Temple's bound for an excited level of H₄³⁺ as an uneven chain

Nuclei 1–4, each of charge 1, are fixed on the z axis at 0, 2.5, 6.25 and 8.75. An electron in ℝ³, at distances r₁, …, r₄ from them, has H = −½Δ − 1/r₁ − 1/r₂ − 1/r₃ − 1/r₄ in atomic units. We enclose the lowest level E of symmetry σu from a trial function's mean ⟨H⟩ and variance σ².

Bounds are rounded outwards (lower ones down, upper ones up), and gaps come from the printed numbers. Each basis's ⟨H⟩ and Eckart's numerator are rounded up, and ρ and Eckart's denominator down.

The point group D∞h makes the sites within {1,4} and {2,3} equivalent. The distances, which the sums use unrounded, are
site | to 1 | to 2 | to 3 | to 4 | others' charge/distance, summed
1 | 0 | 2.5 | 6.25 | 8.75 | 0.674
2 | 2.5 | 0 | 3.75 | 6.25 | 0.827

All trial functions below have E's symmetry. If ρ is at most the next level of that symmetry, then ⟨(H−E)(H−ρ)⟩ ≥ 0, so E ≥ ⟨H⟩ − σ²/(ρ − ⟨H⟩) once ⟨H⟩ < ρ. Birman–Schwinger with N Sturmian shells on each of the 4 sites and a bounded tail certifies these floors under the first three such levels:
N | lowest | second | third | time
2 | −2.07 | −1.96 | −1.24 | 10 ms
4 | −1.52 | −1.30 | −0.721 | 10 ms
6 | −1.39 | −1.12 | −0.613 | 20 ms
8 | −1.36 | −1.05 | −0.585 | 20 ms
12 | −1.34 | −1.01 | −0.569 | 40 ms
20 | −1.333 | −0.9957 | −0.5640 | 0.2 s
So take ρ = −0.996.

As a first trial function u, add up
7e^(−0.6rᵢ²) + 4e^(−4rᵢ²) for i = 1, and its negative for i = 4;
3e^(−0.12rᵢ²) + 10e^(−0.6rᵢ²) + 6e^(−4rᵢ²) for i = 2, and its negative for i = 3.
With T = −½Δ and V = T − H, normalized u has ⟨T⟩ = 0.618, ⟨V⟩ = 1.930, ‖Tu‖² = 1.211, 2⟨Tu,Vu⟩ = 4.001 and ⟨V²⟩ = 4.804. So ⟨H⟩ is in [−1.312, −1.311] and σ² = ‖Hu‖² − ⟨H⟩² ≈ 1.211 − 4.001 + 4.804 − 1.721, from unrounded integrals, is at most 0.294, which gives E ≥ −1.312 − 0.294/0.315 ≥ −2.25.

Now give each site Gaussians with exponents 0.012×2.5ʲ, j = 0–32 for s, 0–16 for p, 0–7 for d and 2–5 for f, and keep their combinations of that symmetry; the interval integrals take 4.0 s. Temple uses the Ritz vector, and Lehmann's bound is Temple's maximized over the basis, which grows in j or in angular momentum, whichever gives the smaller σ². The split is the percentage of σ² within 0.1 of a site, from 0.1 to 1, and beyond 1 (uncertified).
basis | size | ⟨H⟩ | σ² ≤ | split | Temple | Lehmann | its gap/(−E)
s, j≤4 | 10 | −1.278 | 0.349 | 36/54/10 | −2.52 | −2.30 | 77%
s, j≤7 | 16 | −1.320 | 0.215 | 81/15/4 | −1.99 | −1.85 | 40%
s, j≤11 | 24 | −1.321 | 0.0519 | 76/9/15 | −1.49 | −1.47 | 11%
s, j≤16 | 34 | −1.3215 | 0.0163 | 25/28/47 | −1.372 | −1.365 | 3.3%
sp, j≤16 | 68 | −1.3299 | 0.00513 | 78/7/15 | −1.346 | −1.345 | 1.1%
sp, j≤21 | 78 | −1.32994 | 0.00158 | 29/23/48 | −1.3347 | −1.3343 | 0.33%
spd, j≤21 | 94 | −1.33022 | 0.000490 | 84/6/10 | −1.3317 | −1.3317 | 0.11%
spd, j≤26 | 104 | −1.330222 | 0.000125 | 36/26/38 | −1.33060 | −1.33055 | 0.025%
spdf, j≤26 | 112 | −1.330231 | 5.51×10⁻⁵ | 78/10/12 | −1.33040 | −1.33038 | 0.011%
spdf, j≤32 | 124 | −1.3302313 | 1.63×10⁻⁵ | 24/34/42 | −1.330281 | −1.330266 | 0.0026%
In the last row Temple's bound is 1.63×10⁻⁵/0.334 ≈ 4.9×10⁻⁵ under ⟨H⟩, and beats the Sturmian floor −1.333.

Raising the top exponent from 7.3 to 286 divides σ² by 4.1 and lifts Temple's bound by 0.50, while the unrounded ⟨H⟩ moves by 0.001. A missing cusp costs variance in proportion to (charge × ψ)² at the site. The best ψ has |ψ| = 0.24 at {1,4} and |ψ| = 0.36 at {2,3}, which, counting every site, predicts shares of 31% and 69%; within 0.1 of the sites, the row spd, j≤21 has 32% and 68%.

Leaving out some of the 124 functions moves the two unrounded bounds as follows:
left out | ⟨H⟩ rises by | Lehmann falls by
j>11 | 5.1×10⁻⁶ | 0.11
exponents up to 0.03 | 5.3×10⁻⁸ | 1.0×10⁻⁶
p | 0.00067 | 0.0059
d | 0.00024 | 0.0023
f | 8.4×10⁻⁶ | 0.00016
those on {1,4} | 0.020 | 0.0097
those on {2,3} | 0.057 | 0.029

The second level's floor from N = 2, −1.96, is under E itself and can't serve as ρ. With ρ = −1.3 from N = 4, Temple's last gap would be 0.00054 in place of 4.9×10⁻⁵. Lehmann's method with two levels under ρ = −0.564 gives E ≥ −1.330246. Its floor for the second level of this symmetry, with the second Ritz value, puts that level in [−0.991822, −0.991805], which is [0.338409, 0.338441] above E. By Eckart's inequality, at most (⟨H⟩ − E)/(ρ − E) ≤ 1.5×10⁻⁵/0.334 ≤ 4.5×10⁻⁵ of the last Ritz vector's squared norm lies outside the true state. Altogether −1.330246 ≤ E ≤ −1.3302313.